Raising a 2-RDM bound without knowing the answer: 8 electrons in 8 orbitals of 1-azabutadiene with its C2–C3 bond stretched to 1.65 Å

1-azabutadiene (C₃H₅N, SMILES C=CC=N, with its heavy atoms numbered from the left), with its C2–C3 bond stretched from 1.46 to 1.65 Å. Bond lengths in Å: C3–N 1.26; C3–H8 1.09; N–H9 1.02. We keep 8 electrons in 8 localized RHF/cc-pVDZ orbitals, and freeze the other 22. Filled in the mean field: 1 = σ(N–H9), 2 = σ(C3–H8), 3 = σ(C2–C3), 4 = π(C3–N). Empty: 5 = π*(C3–N), 6 = σ*(C2–C3), 7 = σ*(N–H9), 8 = σ*(C3–H8).

H = Σ h_pq E_pq + ½ Σ (pq|rs)(E_pq E_rs − δ_qr E_ps), where E_pq = a_p†a_q + b_p†b_q, and a and b annihilate up and down electrons. Our bounds are for this finite model, defined by these rounded integrals, with h_pq = h_qp, (pq|rs) = (qp|rs) = (rs|pq) and all others zero. Repulsion integrals under 15 were replaced by their mean field. All energies are in millihartree.
h11 = −3433, h22 = −3403, h33 = −3342, h44 = −3227, h55 = −3023, h66 = −2584, h77 = −2385, h88 = −2512, h12 = 47, h13 = −35, h16 = −6, h17 = −365, h18 = 4, h23 = −131, h26 = 66, h27 = 11, h28 = −413, h36 = 424, h38 = −15, h45 = −61, h67 = 75, h68 = −55, h78 = 51
(11|11) = 763, (11|22) = 243, (11|33) = 260, (11|44) = 448, (11|55) = 429, (11|66) = 270, (11|77) = 676, (11|88) = 255, (22|22) = 712, (22|33) = 388, (22|44) = 365, (22|55) = 424, (22|66) = 403, (22|77) = 235, (22|88) = 644, (33|33) = 665, (33|44) = 345, (33|55) = 399, (33|66) = 612, (33|77) = 245, (33|88) = 393, (44|44) = 503, (44|55) = 499, (44|66) = 358, (44|77) = 419, (44|88) = 367, (55|55) = 536, (55|66) = 414, (55|77) = 404, (55|88) = 423, (66|66) = 614, (66|77) = 256, (66|88) = 409, (77|77) = 661, (77|88) = 245, (88|88) = 638
(14|14) = 25, (15|15) = 22, (17|17) = 168, (24|24) = 15, (25|25) = 29, (26|26) = 20, (28|28) = 153, (35|35) = 22, (36|36) = 155, (38|38) = 19, (45|45) = 148, (56|56) = 22, (57|57) = 15, (58|58) = 21, (68|68) = 23
(11|16) = 37, (11|17) = 51, (11|18) = 41, (11|27) = −20, (11|28) = 39, (11|36) = −38, (11|38) = −18, (11|45) = −135, (11|68) = 29, (22|17) = 39, (22|18) = −22, (22|27) = 28, (22|28) = 15, (22|36) = −97, (22|38) = 35, (22|45) = 101, (33|16) = −15, (33|17) = 20, (33|23) = 22, (33|26) = −33, (33|28) = 89, (33|45) = 93, (44|17) = 97, (44|28) = 71, (44|36) = −76, (44|45) = −46, (44|68) = 28, (55|17) = 99, (55|28) = 95, (55|36) = −97, (55|68) = 22, (66|16) = −16, (66|17) = 29, (66|23) = 16, (66|26) = −25, (66|28) = 98, (66|45) = 88, (77|16) = 31, (77|17) = 19, (77|18) = 36, (77|27) = −20, (77|28) = 35, (77|36) = −34, (77|38) = −16, (77|45) = −125, (77|68) = 26, (88|17) = 40, (88|18) = −22, (88|27) = 24, (88|36) = −103, (88|38) = 26, (88|45) = 94
(14|15) = −22, (14|57) = −16, (15|57) = 16, (16|45) = −15, (17|45) = −53, (17|78) = 17, (18|45) = −17, (23|28) = 18, (24|25) = 20, (24|58) = 15, (25|58) = 22, (26|68) = 15, (28|36) = −41, (28|45) = 36, (34|35) = 16, (34|56) = −15, (35|56) = −20, (36|45) = −34, (38|68) = −17

We want a good lower bound on the energy E of the lowest singlet, and will compare with a trial state only at the end. The variational 2-RDM (two-electron reduced density matrix) lower bound, or bootstrap, is a semidefinite program. Its unknowns are the one- and two-body moments (expectation values), and it minimizes ⟨H⟩ under conditions that the true state meets. The moments that it finds, the minimizer, need not be those of any state. They can be taken real, and averaged over spin rotations and the changes of orbitals' signs that leave H unchanged. We start with the sum rules ⟨N⟩ = 8, ⟨E_pq N⟩ = 8⟨E_pq⟩ and ⟨S²⟩ = 0, and with ⟨O†O⟩ ≥ 0 for every O that removes two electrons (the P condition), adds two (Q) or moves one (G). At each step we try further conditions, going on to larger ones, up to a limit, if none gains much. We shortlist them by their results, and from that list keep the cheapest that gains at least nine tenths as much as the best.

For orbital 1, say, α1 = a1†a1, β1 = b1†b1, α1′ = 1 − α1, n1 = E11, m1 = 2 − n1, S1 is its spin, and s1 projects on single occupation. Numbers are computed in floating point unless they are called proved. Proved bounds are rounded outwards. Unproved energies and gains can be off by 1 in their last digit, as we round them so that they add up. Working uses the printed numbers, an expectation value given without working uses the unrounded moments, and a 0 may be a small number rounded.

Step 1. P, Q and G give −16142.458. We show a few of the moments, rounded, in units of 10⁻⁴.
moment | meaning | minimizer
n5 | electrons in π*(C3–N) | 779
m4 | holes in π(C3–N) | 769
m3 | holes in σ(C2–C3) | 239
m4n5 | holes in π(C3–N) times electrons in π*(C3–N) | 1461
m3n6 | holes in σ(C2–C3) times electrons in σ*(C2–C3) | 454
m1n7 | holes in σ(N–H9) times electrons in σ*(N–H9) | 402
S4·S5 | spin correlation of π(C3–N) and π*(C3–N) | −57
S1·S7 | spin correlation of σ(N–H9) and σ*(N–H9) | −17
S2·S8 | spin correlation of σ(C3–H8) and σ*(C3–H8) | −12
E54² | a pair from π(C3–N) to π*(C3–N) | −3547
E63² | a pair from σ(C2–C3) to σ*(C2–C3) | −1973
E71² | a pair from σ(N–H9) to σ*(N–H9) | −1864

Erdahl's T1 condition is ⟨O†O + OO†⟩ ≥ 0 for any sum O of products of three annihilators. The three-body terms cancel. T2 is like T1, but for products of a creator followed by two annihilators. The negative eigenvalues of the whole T1 matrix, over spin orbitals, add up to −2831 in those units, with most weight on products of the orbitals 147 (10%), 258 (8%), 356 (6%) and 136 (3%). Those of T2 add up to −13760, led by 5†17 (2%), 5†45 (2%), 4†28 (2%) and 4†45 (2%).

To find the numbered tests, we scan thousands of simple inequalities at the minimizer, and pick a few that it breaks, favouring short ones with a large estimated gain.

(1) X = α1′ + β1′ + α4′ − α7 − β7 takes integer values, so X(X − 1) ≥ 0.
⟨½X(X − 1)⟩ = ⟨α7 + β7 + α1′β1′ + α1′α4′ + β1′α4′ − α1′α7 − β1′α7 − α1′β7 − β1′β7 − α4′α7 − α4′β7 + α7β7⟩ = 108 + 108 + 96 + 42 + 44 − 106 − 95 − 95 − 106 − 61 − 62 + 94 = −33, which is impossible.

(2) The spin of π*(C3–N) can couple to σ(C2–C3) only while that holds one electron, and S3·S5 is −¾ in a singlet and ¼ in a triplet. So S3·S5 ≤ ¼ s3.
⟨¼ s3 − S3·S5⟩ = ¼(15) − 9 = −5.25, which is impossible.

Braces limit O to some orbitals. Three sets in braces give the orbitals for each of O's three factors. Doublet or quartet limits O to that spin. We can ask that a few orbitals have a positive reduced density matrix, with only the electron numbers and spins that the other orbitals can complete. Its higher moments are new unknowns, shared with any other condition on those orbitals.
A condition's cost is its number of Lagrange multipliers: one for an equation or inequality, and r(r + 1)/2 for each spin block with r rows, which makes 6304 for P, Q and G. Its least eigenvalue is that of its matrix at the current minimizer, in the moments' units, with a row for each distinct product of operators. Its gain is the rise in the bound when we add it and solve again. A density matrix has a row for each allowed state. Higher moments are chosen to make the least eigenvalue as large as possible, even where kept conditions share them.
To search for good orbitals for a type of condition, we estimate the gains of many choices, solve with up to three of the most promising, and list the best. Other candidates may just take the orbitals of a numbered test. In all we solve with 12 conditions, and list 8.
condition | cost | least eigenvalue | gain
(2) for every choice of orbitals | 56 | – | 0.006
density matrix of {1,4,7} | 105 | −1.6 | 0.468
density matrix of {1,5,7} | 105 | −2.0 | 0.506
(1) for every choice of orbitals | 168 | – | 0.143
quartet T2 on {1,4,5,7} | 300 | −32 | 0.793
density matrices of {1,5,7}, {2,3,8}, {2,4,8} and {3,6,8} | 420 | −2.0 | 1.291
quartet T2 on {1,4,5,6,7,8}†{1,5,7}{4,5,7} | 666 | −33 | 1.311
T1 on {1,4,5,6,7} | 875 | −42 | 1.294
We keep the density matrices of {1,5,7}, {2,3,8}, {2,4,8} and {3,6,8}, and the bound rises to −16141.167.

Step 2. From here on we mostly pick moments that have changed a lot, or that a test below depends on.
moment | meaning | last minimizer | minimizer
m1 | holes in σ(N–H9) | 219 | 211
m2m4 | holes in σ(C3–H8) times holes in π(C3–N) | 196 | 101
n5n7 | electrons in π*(C3–N) times electrons in σ*(N–H9) | 244 | 120
E54 | an electron from π(C3–N) to π*(C3–N) | 295 | 306
E81E17 | electrons from σ(N–H9) to σ*(C3–H8) and from σ*(N–H9) to σ(N–H9) | 26 | 32

The negative eigenvalues of T1 add up to −2312, led by 147 (6%), 356 (5%), 157 (5%) and 136 (4%). Those of T2 add up to −10617, led by 5†45 (2%), 4†36 (2%), 4†45 (2%) and 5†36 (2%).

(3) This tests the amplitude for moving an electron from σ*(N–H9) to σ*(C3–H8) with the T2 operators u = b1†a1a7, v = b1†a1a6 and w = b1†a1a8, writing (u,v) for ⟨u†v + vu†⟩.
(u,u) = ⟨α1β1′α7 + α1′β1α7′⟩ = ⟨α1′ − α1′β1′ − α1′α7 + β1′α7⟩ = 105 − 90 − 103 + 90 = 2
(v,v) = ⟨α1β1′α6 + α1′β1α6′⟩ = ⟨α1′ − α1′β1′ − α1′α6 + β1′α6⟩ = 105 − 90 − 29 + 26 = 12
(w,w) = ⟨α1β1′α8 + α1′β1α8′⟩ = ⟨α1′ − α1′β1′ − α1′α8 + β1′α8⟩ = 105 − 90 − 44 + 42 = 13
(u,v) = ⟨−a7†a6α1′ + a7†a6β1′⟩ = −1 + (−11) = −12
(u,w) = ⟨−a8†a7α1′ + a8†a7β1′⟩ = −2 + (−12) = −14
(v,w) = ⟨−a8†a6α1′ + a8†a6β1′⟩ = −16 + 11 = −5
For O = 2u + v + w, (O,O) = 4(2) + 12 + 13 + 4(−12) + 4(−14) + 2(−5) = −81, which is impossible.

(4) X = α5 + β7 − α4′ takes integer values, so X(X − 1) ≥ 0.
⟨½X(X − 1)⟩ = ⟨α4′ − α4′α5 − α4′β7 + α5β7⟩ = 381 − 381 − 36 + 30 = −6, which is impossible.

A triangle inequality says that the probabilities of an occupation pattern on three spin orbitals and of its opposite have a nonnegative sum.
We solve with 14 conditions, and list 10.
condition | cost | least eigenvalue | gain
(3) with any coefficients | 6 | −14 | 0.344
T2 on {1}†{1}{6,7,8} | 27 | −14 | 0.347
density matrix of {4,5,7} | 105 | −0.40 | 0.113
(4) for every choice of orbitals | 168 | – | 0.030
density matrices of {3,4,5}, {3,4,6}, {3,5,6} and {4,5,6} | 420 | −2.0 | 0.548
quartet T2 on {1,4,5,6,7,8}†{1,5,7}{4,5,7} | 666 | −27 | 0.830
T1 on {1,3,4,5,6} | 875 | −29 | 0.838
density matrix of {3,4,5,6} | 945 | −0.83 | 0.890
all triangle inequalities | 1120 | −6.2 | 0.037
quartet T2 on {1,3,4,5,6} | 1275 | −30 | 1.053
We keep quartet T2 on {1,3,4,5,6}, and the bound rises to −16140.114.

Step 3.
moment | meaning | last minimizer | minimizer
m3m4 | holes in σ(C2–C3) times holes in π(C3–N) | 149 | 47
m3n5 | holes in σ(C2–C3) times electrons in π*(C3–N) | 157 | 66
S1·S8 | spin correlation of σ(N–H9) and σ*(C3–H8) | −2 | −6
E32 | an electron from σ(C3–H8) to σ(C2–C3) | 37 | 48
E81E17 | electrons from σ(N–H9) to σ*(C3–H8) and from σ*(N–H9) to σ(N–H9) | 32 | 36

The negative eigenvalues of T1 add up to −1678, led by 157 (6%), 147 (6%), 248 (5%) and 278 (5%). Those of T2 add up to −7185, led by 5†45 (2%), 4†28 (2%), 1†14 (2%) and 4†17 (2%).

(5) This tests the amplitude for moving an electron from σ*(N–H9) to σ*(C3–H8) with the T2 operators u = b1†a1a7, v = b1†a1a8 and w = b7†a6a7.
(u,u) = ⟨α1β1′α7 + α1′β1α7′⟩ = ⟨α1′ − α1′β1′ − α1′α7 + β1′α7⟩ = 105 − 89 − 102 + 88 = 2
(v,v) = ⟨α1β1′α8 + α1′β1α8′⟩ = ⟨α1′ − α1′β1′ − α1′α8 + β1′α8⟩ = 105 − 89 − 43 + 39 = 12
(w,w) = ⟨α6α7β7′ + α6′α7′β7⟩ = ⟨β7 + α6α7 − α6β7 − α7β7⟩ = 106 + 16 − 17 − 89 = 16
(u,v) = ⟨−a8†a7α1′ + a8†a7β1′⟩ = −3 + (−12) = −15
(u,w) = ⟨−a1†b7†b1a6⟩ = −9
(v,w) = 0
For O = 2u + v + w, (O,O) = 4(2) + 12 + 16 + 4(−15) + 4(−9) + 2(0) = −60, which is impossible.

We solve with 12 conditions, and list 8.
condition | cost | least eigenvalue | gain
(5) with any coefficients | 6 | −11 | 0.260
density matrix of {1,7,8} | 105 | −1.9 | 0.564
quartet T2 on {2,4,5,8} | 300 | −19 | 0.431
density matrices of all pairs | 420 | −4.7 | 0.015
T1 on {1,4,5,7,8} | 875 | −25 | 0.727
density matrix of {3,4,5,6} | 945 | −0.06 | 0.098
density matrices of {1,4,5,7} and {2,4,5,8} | 1890 | −0.65 | 1.031
T1 on {1,2,4}{2,4,5,7}{1,4,5,7,8} | 1901 | −28 | 1.274
The last addition has cut the gain of the density matrix of {3,4,5,6} from 0.890 to 0.098. We keep T1 on {1,2,4}{2,4,5,7}{1,4,5,7,8}, and the bound rises to −16138.840.

Step 4. The unit is now 10⁻⁵.
moment | meaning | last minimizer | minimizer
m1 | holes in σ(N–H9) | 2107 | 2026
m1m3 | holes in σ(N–H9) times holes in σ(C2–C3) | 561 | 846
n5n8 | electrons in π*(C3–N) times electrons in σ*(C3–H8) | 1330 | 862
S7·S8 | spin correlation of σ*(N–H9) and σ*(C3–H8) | 84 | 15
E81E45 | electrons from σ(N–H9) to σ*(C3–H8) and from π*(C3–N) to π(C3–N) | −1655 | −988

The negative eigenvalues of T1 add up to −10409, led by 147 (6%), 368 (6%), 346 (6%) and 157 (5%). Those of T2 add up to −43409, led by 7†17 (2%), 5†45 (2%), 5†36 (2%) and 8†28 (2%).

(6) This tests the amplitude for moving an electron from σ*(C2–C3) to σ*(N–H9) with the T2 operators u = b1†a1a7, v = b1†a1a6 and w = b1†a3a6.
(u,u) = ⟨α1β1′α7 + α1′β1α7′⟩ = ⟨α1′ − α1′β1′ − α1′α7 + β1′α7⟩ = 1013 − 846 − 980 + 843 = 30
(v,v) = ⟨α1β1′α6 + α1′β1α6′⟩ = ⟨α1′ − α1′β1′ − α1′α6 + β1′α6⟩ = 1013 − 846 − 213 + 186 = 140
(w,w) = ⟨β1′α3α6 + β1α3′α6′⟩ = ⟨α3′ − β1′α3′ + β1′α6 − α3′α6⟩ = 1187 − 208 + 186 − 1121 = 44
(u,v) = ⟨−a7†a6α1′ + a7†a6β1′⟩ = −(−1) + (−91) = −90
(u,w) = ⟨a1†a7†a6a3⟩ = −4
(v,w) = ⟨−a3†a1 + a3†a1β1′ + a3†a1α6⟩ = −99 + 33 + 11 = −55
For O = 4u + 3v + 2w, (O,O) = 16(30) + 9(140) + 4(44) + 24(−90) + 16(−4) + 12(−55) = −968, which is impossible.

T2′ extends T2 by letting each of its two squares add its own single annihilators, on any of the same orbitals, to O.
We solve with 17 conditions, and list 12.
condition | cost | least eigenvalue | gain
T1 on {2,3,5,6,8} | 875 | −98 | 0.385
density matrix of {1,3,6,7} | 945 | −4.5 | 0.428
density matrix of {2,3,6,8} | 945 | −2.3 | 0.508
quartet T2 on {1,2,6,7,8}†{1,6,7,8}{3,6,7,8} | 1275 | −165 | 0.409
density matrices of {1,4,5,7} and {2,4,5,8} | 1890 | −2.2 | 0.365
density matrices of {1,3,6,7} and {2,3,6,8} | 1890 | −4.5 | 0.907
T1 on {3,6}{1,2,3,4}{3,5,6,7,8} | 2070 | −184 | 0.355
T1 on {2,3,4,5,6,8} | 2695 | −122 | 0.676
T2′ on {1,2,5,6,8}†{1,3,7}{6,7,8} | 5770 | −211 | 0.396
T2′ on {1,2,3,6,7,8}†{1,6,7}{1,3,6,7,8} | 11076 | −404 | 0.675
quartet T2 on {1,2,4,6,7,8}†{1,4,6,7,8}{2,3,4,5,6,7,8} | 11325 | −191 | 0.975
all of T1 | 15792 | −248 | 1.815
We keep all of T1, and the bound rises to −16137.025.

Step 5. The unit is now 10⁻⁴.
moment | meaning | last minimizer | minimizer
m2m4 | holes in σ(C3–H8) times holes in π(C3–N) | 84 | 38
m2n5 | holes in σ(C3–H8) times electrons in π*(C3–N) | 108 | 53
n5n8 | electrons in π*(C3–N) times electrons in σ*(C3–H8) | 86 | 40
E54² | a pair from π(C3–N) to π*(C3–N) | −3473 | −3484
E61E45 | electrons from σ(N–H9) to σ*(C2–C3) and from π*(C3–N) to π(C3–N) | −96 | −55

The negative eigenvalues of T2 add up to −636, led by 7†17 (8%), 1†17 (6%), 8†28 (5%) and 5†45 (5%).

condition | cost | least eigenvalue | gain
density matrices of {1,3,7,8} and {1,6,7,8} | 1890 | −0.59 | 0.145
quartet T2 on {1,2,4,6,7,8}†{1,4,6,7,8}{2,3,4,5,6,7,8} | 11325 | −2.6 | 0.107
T2′ on {1,4,5,6,7,8} | 30201 | −36 | 0.303
T2 on {1,2,3,4,5,6,7,8}†{1,2,7,8}{2,4,5,6,7} | 50932 | −22 | 0.273
We keep T2′ on {1,4,5,6,7,8}, and the bound rises to −16136.722.

We stop here, as the conditions' gains have become small next to their total so far.

How much is still missing? The bound has risen by 5.736, while the sum of T2's negative eigenvalues, in units of 10⁻⁴, has gone from −13760 to −229. But that sum can't see what T2 itself misses, so a small one doesn't mean a small gap. To know, we need an upper bound.
A configuration lists the number of electrons in each orbital. The upper bound comes from a trial state, here the lowest singlet eigenvector, at −16135.540. Its main configurations, with their weights rounded down, are 22220000 93.7%, 22202000 3.0%, 22020200 0.85%, 02220020 0.73%, 20220002 0.65%, 12211010 0.25%. So the gap was 6.918 and is now 1.182, with 83% of it closed.

These five additions cost 49589. Leaving out each addition in turn would lose 0.001, 0.015, 0.000, 0.983 and 0.303. So T1 on {1,2,4}{2,4,5,7}{1,4,5,7,8} could now be dropped. For comparison, P, Q and G would leave 1.501 with all of T1 at a cost of 15792, or 0.147 with all of T2′ at a cost of 164856.

For the conditions that we kept, the Lagrange multipliers write H as a constant plus terms with nonnegative expectation values (a sum-of-squares certificate, too long to print). Rounding them and the trial state, checking in exact arithmetic and rounding the result outwards proves −16136.722 ≤ E ≤ −16135.540.
Evaluating the certificate in the trial state shows where the remaining gap is, rounded so as to add up: 0.017 in P, 0.040 in Q, 0.684 in G, 0.007 in the density matrices of {1,5,7}, {2,3,8}, {2,4,8} and {3,6,8}, 0.029 in quartet T2 on {1,3,4,5,6}, 0.280 in all of T1 and 0.125 in T2′ on {1,4,5,6,7,8}. The other condition has under 0.001.